Weighted clusters for a compass-type model on a six-coordinated cubic net, K = (−0.4, −1)

Spins 1/2 with Pauli matrices σ = (X, Y, Z) sit on an infinite six-coordinated cubic net. Its 3D cell has eight sites (A1 to A8), and A4(0,−2,0) is A4 shifted by (0,−2,0) cells. Each cell's 24 bonds form two symmetry classes:
class 1, K₁ = −0.4: x-bonds A1–A4(0,−2,0), A1–A4(0,−2,−1), A1–A4(−1,−2,−1), A2–A3, A2–A3(−1,0,−1), A2–A3(0,−1,−1), A5–A8(0,0,1), A5–A8(−1,0,1), A5–A8(0,−1,1), A6–A7(−2,0,0), A6–A7(−2,0,−1), A6–A7(−2,−1,−1) (making sheets)
class 2, K₂ = −1: y-bonds A1–A2, A1–A5, A1–A6, A2–A5, A2–A6, A3–A4, A3–A7, A3–A8, A4–A7, A4–A8, A5–A6, A7–A8 (making tetrahedra)
H = Σ K σᵞᵢσᵞⱼ counts each bond once. Here γ is the bond's own axis. Bound the ground-state energy per site, e.

Bounds are rounded outwards (lower ones down, upper ones up), and a tiny safety margin can shift even round values. Gaps and percentages come from the printed numbers.

Let k₁, k₂ be the means of ⟨σᵞσᵞ⟩ over each class. Then e = −0.6 k₁ − 1.5 k₂. A site's half of its bonds splits by axis into anticommuting sums, with norms (0.6, 1.5) at A1. Their squares add, so e ≥ −√(0.6² + 1.5²) ≥ −1.6156.

Any state bounds e from above. These repeat a unit along the given cell vectors, perhaps with commuting or disjoint gates on top, so that interval arithmetic can evaluate them on the infinite lattice.
optimized unit | repeated by | e ≤
eight unentangled spins | (1,0,0) (0,1,0) (0,0,1) | −1.5 + 10⁻⁶
eight spins with 24 commuting gates exp(−iθSᶻSᶻ), one a bond, in local axes | (1,0,0) (0,1,0) (0,0,1) | −1.5199
one 16-site cluster | (1,0,0) (1,−1,1) (0,1,1) | −1.5033
one 16-site cluster joined by four 4-site gates | (1,0,0) (1,−1,1) (0,1,1) | −1.5143

For Anderson's cluster bound, spread one cell's total couplings, −4.8 for k₁ and −12 for k₂, over the matching terms in a cluster, to make an operator W. Averaged over its symmetry copies, ⟨W⟩ = 8e in the ground state, so e ≥ λ/8 for its lowest eigenvalue λ. The weights can be tuned, and other terms added with weights that cancel over equivalent places, since neither changes that average. These are six of 44 clusters tried with tuned weights, each the best trade-off of bound and simplicity in its size range, except IV, picked as a weaker contrast:
I, A1 with four of its six neighbours: A1, A5, A4(0,−2,0), A2, A6
II, a class-2 bond with four of its eight neighbours: A1, A2, A5, A6, A3(0,−1,−1), A4(0,−2,−1)
III, A1 with its six neighbours and two further sites: A1, A5, A4(0,−2,0), A2, A6, A4(0,−2,−1), A4(−1,−2,−1), A3(0,−2,0), A7(0,−2,0)
IV, a class-2 triangle with six of its ten neighbours: A1, A2, A6, A3(−1,0,−1), A3(0,−1,−1), A4(0,−2,−1), A7(−2,0,−1), A4(−1,−2,−1), A7(−2,−1,−1)
V, A1 with its six neighbours and three further sites: A1, A5, A4(0,−2,0), A2, A6, A4(0,−2,−1), A4(−1,−2,−1), A8(0,−2,0), A3(0,−2,0), A7(0,−2,0)
VI, a class-1 bond with its ten neighbours and two further sites: A1, A4(0,−2,0), A5, A8(0,−2,0), A5(0,−1,−1), A8(0,−1,1), A2, A6, A3(0,−2,0), A7(0,−2,0), A1(0,0,1), A1(1,0,1), A4(0,−2,−1), A4(−1,−2,−1)

The table has certified lower bounds on e, with the number of free weights in brackets. The gap is from a row's best bound to the best trial state's energy, relative to that energy's magnitude, 1.5199.
cluster | sites | bonds by class | equal weights | tuned weights | added pair terms | added four-site terms | gap | seconds
I | 5 | 1+6 | −1.7105 | −1.5629 (3) | −1.5629 (9) | −1.5629 (18) | 2.8% | 0.1
II | 6 | 2+6 | −1.6175 | −1.5629 (2) | −1.5629 (6) | −1.5629 (12) | 2.8% | 0.5
III | 9 | 3+9 | −1.6752 | −1.5355 (6) | −1.5250 (33) | not run | 0.34% | 2
IV | 9 | 6+3 | −1.5718 | none free | none free | none free | 3.4% | 0.2
V | 10 | 3+12 | −1.7105 | −1.5349 (8) | −1.5245 (45) | not run | 0.30% | 5
VI | 14 | 7+12 | −1.6156 | −1.5346 (5) | −1.5243 (36) | not run | 0.29% | 64
On VI, tuned weights close 85% of the gap from −1.6156 and added pair terms 11%. The 6 sites of II beat the 9 of IV by 0.0089.

Number the sites of III from 1 to 9. Each row's terms share its weight evenly.
for | terms | equal weight | mean in a ground state of that W | tuned weight
k₁ | 1–3 | −1.6 | 0.338 | −2.542
k₁ | 1–6, 1–7 | −3.2 | 0.660 | −2.258
k₂ | 1–2 | −4/3 | 0.738 | −6.771
k₂ | 1–4, 1–5 | −8/3 | 0.738 | −13.541
k₂ | 2–4, 2–5 | −8/3 | 1.000 | 6.506
k₂ | 3–8, 3–9 | −8/3 | 0.925 | −2.178
k₂ | 4–5 | −4/3 | 1.000 | 3.253
k₂ | 8–9 | −4/3 | 1.000 | 0.731
Equal weights let k₂ be 0.738 on 1–2 but 1.000 on the equivalent 8–9. Tuning gives these two terms the weights −6.8 and 0.73, and both means become 0.971 in a mixture of the tuned W's lowest states. With these rounded weights, interval Cholesky factorization proves W ≥ −12.2839, so e ≥ −1.5355.

That optimum still tells apart operators that the lattice makes equivalent. Added terms equalize the set below, the best of up to four tried, using one of the 27 further free weights.
added terms | mean beforehand | weight
X₃X₆, X₃X₇ | 0.142 | −0.132
X₆X₇ | 1.000 | 0.132
The eight earlier weights are now −1.739, −3.061, −6.682, −13.364, 6.373, −2.299, 3.187, 0.785. With this rounding, W ≥ −12.2004, so e ≥ −1.5251, a gain of 0.0104. The table's −1.5250 comes from a separate certificate, with all 33 free weights tuned to seven decimals.

The best lower bound is the table's entry for VI with added pair terms, whose certificate isn't printed. So −1.5243 ≤ e ≤ −1.5199, which is 0.0199 to 0.0243 below the unentangled state's −1.5.
uncertified mean | optimum of cluster VI | best trial state | difference × coefficient in e
k₁ | 0.0922 | 0.0661 | 0.0157
k₂ | 0.9793 | 0.9868 | −0.0113
The last column adds up to 0.0044, which is cluster VI's gap.

Retuning cluster V, without added terms, at other values of K₁ gives these bounds, beside its uncertified means:
K₁ | e ≥ | k₁ | k₂
−1 | −1.8369 | 0.60 | 0.62
−0.8 | −1.6853 | 0.41 | 0.80
−0.6 | −1.5891 | 0.24 | 0.91
−0.2 | −1.5080 | 0.06 | 0.99
0 | −1.5001 | 0.00 | 1.00
0.4 | −1.5349 | −0.13 | 0.97
Used as a trial state at another K₁, the original ground state has energy e + (1.5 k₁)(K₁ + 0.4), which can't be below that row's bound. Since e ≤ −1.5199, K₁ = −0.2 gives k₁ ≥ (−1.5080 + 1.5199)/0.3 ≥ 0.039 and K₁ = −0.6 gives k₁ ≤ (−1.5891 + 1.5199)/(−0.3) ≤ 0.231.